Counting the bound states of the well r e^(−r) + r e^(−2r)

In the continuum in three dimensions, H = −∇² + V(r) (ħ = 1, mass ½), with V(r) = −60(r e^(−r) + r e^(−2r)). For E = 0, −6 and −15, limit the number N(ℓ) of levels below E with angular momentum ℓ, and the total Σ(2ℓ + 1)N(ℓ).

Limits and their constants are rounded outwards to the digits shown (lower ones down, upper ones up), before being turned into whole counts. The tables' limits and the percentages come from the printed numbers.

In t = ln r, N(ℓ) counts the levels of −d²/dt² − q below −λ², where λ = ℓ + ½ and q = r²(E − V). At E = 0, q = 60r³(1 + e^(−r))e^(−r), which peaks at r ≈ 2.8. As q ≤ 85 ≤ 9.5², only ℓ ≤ 8 can count (Hardy). Each nodal interval needs its own share of ∫q₊^p dt, where q₊ = max(q, 0) (Bargmann for p = 1, otherwise Glaser–Martin–Grosse–Thirring):
∫q₊ dt = 135, times 1/2, gives N ≤ 67.50/λ
∫q₊² dt = 6947125/864 ≈ 8040.7, times 3/16, gives N ≤ 1508/λ³
∫q₊⁴ dt ≈ 4.0894×10⁷, times 945/8192, gives N ≤ 4718000/λ⁷
Solvable wells in t, with y ∝ r^b, give both limits. Pöschl and Teller's c + Ay/(1 + y)² has ⌈(√(A + b²/4) − 2√(λ² − c))/b − ½⌉ levels. A negative count means none. Interval arithmetic proves:
(a) Aimed at ℓ = 6, y = (r/2.7)^(5/4) allows q ≥ −158.04 + 960y/(1 + y)², so N ≥ ⌈24.292 − 8√(λ² + 158.04)/5⌉.
(b) Aimed at ℓ = 0, y = (r/2.4)² allows q ≥ −16.85 + 356y/(1 + y)², so N ≥ ⌈8.947 − √(λ² + 16.85)⌉.
(c) Aimed at ℓ = 6, y = (r/2.7)^(5/2) allows q ≤ 8.3 + 320y/(1 + y)², so N ≤ ⌈6.673 − 4√(λ² − 8.3)/5⌉ for λ² > 8.3.
(d) Aimed at ℓ = 0, y = (r/2.5)^(5/2) allows q ≤ 440y/(1 + y)², so N ≤ ⌈7.906 − 4λ/5⌉.
The table has the three integral limits that depend on λ, which are to be rounded down, and the lettered ones, which are to be rounded up. Then come the range that all the limits prove, and the true N from a validated node count.
ℓ | p=1 | p=2 | p=4 | (a) | (b) | (c) | (d) | proved | N
0 | 135 | 12100 | 604000000 | 4.16 | 4.81 | none | 7.51 | 5–8 | 7
1 | 45.0 | 447 | 277000 | 4.03 | 4.57 | none | 6.71 | 5–7 | 6
2 | 27.0 | 96.6 | 7730 | 3.78 | 4.14 | none | 5.91 | 5–6 | 5
3 | 19.3 | 35.2 | 734 | 3.41 | 3.55 | 5.09 | 5.11 | 4–6 | 5
4 | 15.0 | 16.6 | 127 | 2.92 | 2.85 | 3.91 | 4.31 | 3–4 | 4
5 | 12.3 | 9.07 | 30.99 | 2.33 | 2.08 | 2.93 | 3.51 | 3 | 3
6 | 10.4 | 5.50 | 9.63 | 1.64 | 1.25 | 2.02 | 2.71 | 2–3 | 2
7 | 9.00 | 3.58 | 3.54 | 0.87 | 0.39 | 1.14 | 1.91 | 1–2 | 1
8 | 7.95 | 2.46 | 1.48 | 0.01 | −0.50 | 0.28 | 1.11 | 1 | 1
The total, 212, is bracketed by 5 + 15 + 25 + 28 + 27 + 33 + 26 + 15 + 17 = 191 and 8 + 21 + 30 + 42 + 36 + 33 + 39 + 30 + 17 = 256. For ℓ ≤ 8, Bargmann alone allows 1189, and all the integrals 899. Numerically, as λ rises from ½, N drops at λ ≈ 0.6077, 2.2484, 3.6912, 5.0248, 6.2857, 7.4935 and 8.6603. These have Σλ ≈ 34.0116 and Σλ³ ≈ 1507.41, which are 50% and 99.96% of their Lieb–Thirring limits, 67.50 and 1508.

At E = −6, q = −6r² + 60r³e^(−r) + 60r³e^(−2r), which peaks at r ≈ 2.1 and vanishes at 0.0542 and 3.61. As q ≤ 49.93 ≤ 7.5², only ℓ ≤ 6 can count. The integrals are about 59.413, 2110.7 and 3743500, so N ≤ 29.71/λ, 395.8/λ³ and 431900/λ⁷.
Morse's c + A(2y − y²) has ⌈(√A − √(λ² − c))/|b| − ½⌉ levels.
(a) Aimed at ℓ = 4, y = (r/2.1)^(5/4) allows q ≥ −20.32 + 70(2y − y²), so N ≥ ⌈6.193 − 4√(λ² + 20.32)/5⌉.
(b) Aimed at ℓ = 0, y = (r/2.2)^(3/2) allows q ≥ −5.19 + 53(2y − y²), so N ≥ ⌈4.353 − 2√(λ² + 5.19)/3⌉.
(c) Aimed at ℓ = 4, y = (r/1.9)⁴ allows q ≤ 12.03 + 184y/(1 + y)², so N ≤ ⌈2.928 − √(λ² − 12.03)/2⌉ for λ² > 12.03.
(d) Aimed at ℓ = 0, y = (r/1.7)³ allows q ≤ 0.14 + 260y/(1 + y)², so N ≤ ⌈4.899 − 2√(λ² − 0.14)/3⌉.
ℓ | p=1 | p=2 | p=4 | (a) | (b) | (c) | (d) | proved | N
0 | 59.5 | 3170 | 55300000 | 2.56 | 2.79 | none | 4.68 | 3–5 | 4
1 | 19.9 | 118 | 25300 | 2.39 | 2.53 | none | 3.94 | 3–4 | 3
2 | 11.9 | 25.4 | 708 | 2.06 | 2.09 | none | 3.26 | 3–4 | 3
3 | 8.49 | 9.24 | 67.2 | 1.62 | 1.56 | 2.70 | 2.58 | 2–3 | 2
4 | 6.61 | 4.35 | 11.6 | 1.09 | 0.99 | 1.50 | 1.91 | 2 | 2
5 | 5.41 | 2.38 | 2.84 | 0.50 | 0.38 | 0.80 | 1.25 | 1 | 1
6 | 4.58 | 1.45 | 0.89 | −0.14 | −0.24 | 0.18 | 0.58 | 0 | 0
The total, 71, is bracketed by 3 + 9 + 15 + 14 + 18 + 11 = 70 and 5 + 12 + 20 + 21 + 18 + 11 = 87.

At E = −15, q = −15r² + 60r³e^(−r) + 60r³e^(−2r), which peaks at r ≈ 1.5 and vanishes at 0.158 and 2.32. As q ≤ 21.52 ≤ 5.5², only ℓ ≤ 4 can count. The integrals are about 21.421, 328.00 and 107730, so N ≤ 10.72/λ, 61.50/λ³ and 12430/λ⁷.
(a) Aimed at ℓ = 3, y = (r/1.5)^(5/4) allows q ≥ −19.58 + 41(2y − y²), so N ≥ ⌈4.622 − 4√(λ² + 19.58)/5⌉.
(b) Aimed at ℓ = 0, y = (r/1.6)² allows q ≥ −0.86 + 21(2y − y²), so N ≥ ⌈1.791 − √(λ² + 0.86)/2⌉.
(c) Aimed at ℓ = 3, y = (r/1.4)⁴ allows q ≤ 3.99 + 76y/(1 + y)², so N ≤ ⌈1.737 − √(λ² − 3.99)/2⌉ for λ² > 3.99.
(d) Aimed at ℓ = 0, y = (r/1.4)³ allows q ≤ 92y/(1 + y)², so N ≤ ⌈2.737 − 2λ/3⌉.
ℓ | p=1 | p=2 | p=4 | (a) | (b) | (c) | (d) | proved | N
0 | 21.5 | 492 | 1600000 | 1.05 | 1.26 | none | 2.41 | 2–3 | 2
1 | 7.15 | 18.3 | 728 | 0.88 | 0.90 | none | 1.74 | 1–2 | 2
2 | 4.29 | 3.94 | 20.4 | 0.55 | 0.45 | 0.99 | 1.08 | 1 | 1
3 | 3.07 | 1.44 | 1.94 | 0.10 | −0.02 | 0.30 | 0.41 | 1 | 1
4 | 2.39 | 0.68 | 0.34 | −0.43 | −0.51 | −0.27 | −0.26 | 0 | 0
The total, 20, is bracketed by 2 + 3 + 5 + 7 = 17 and 3 + 6 + 5 + 7 = 21.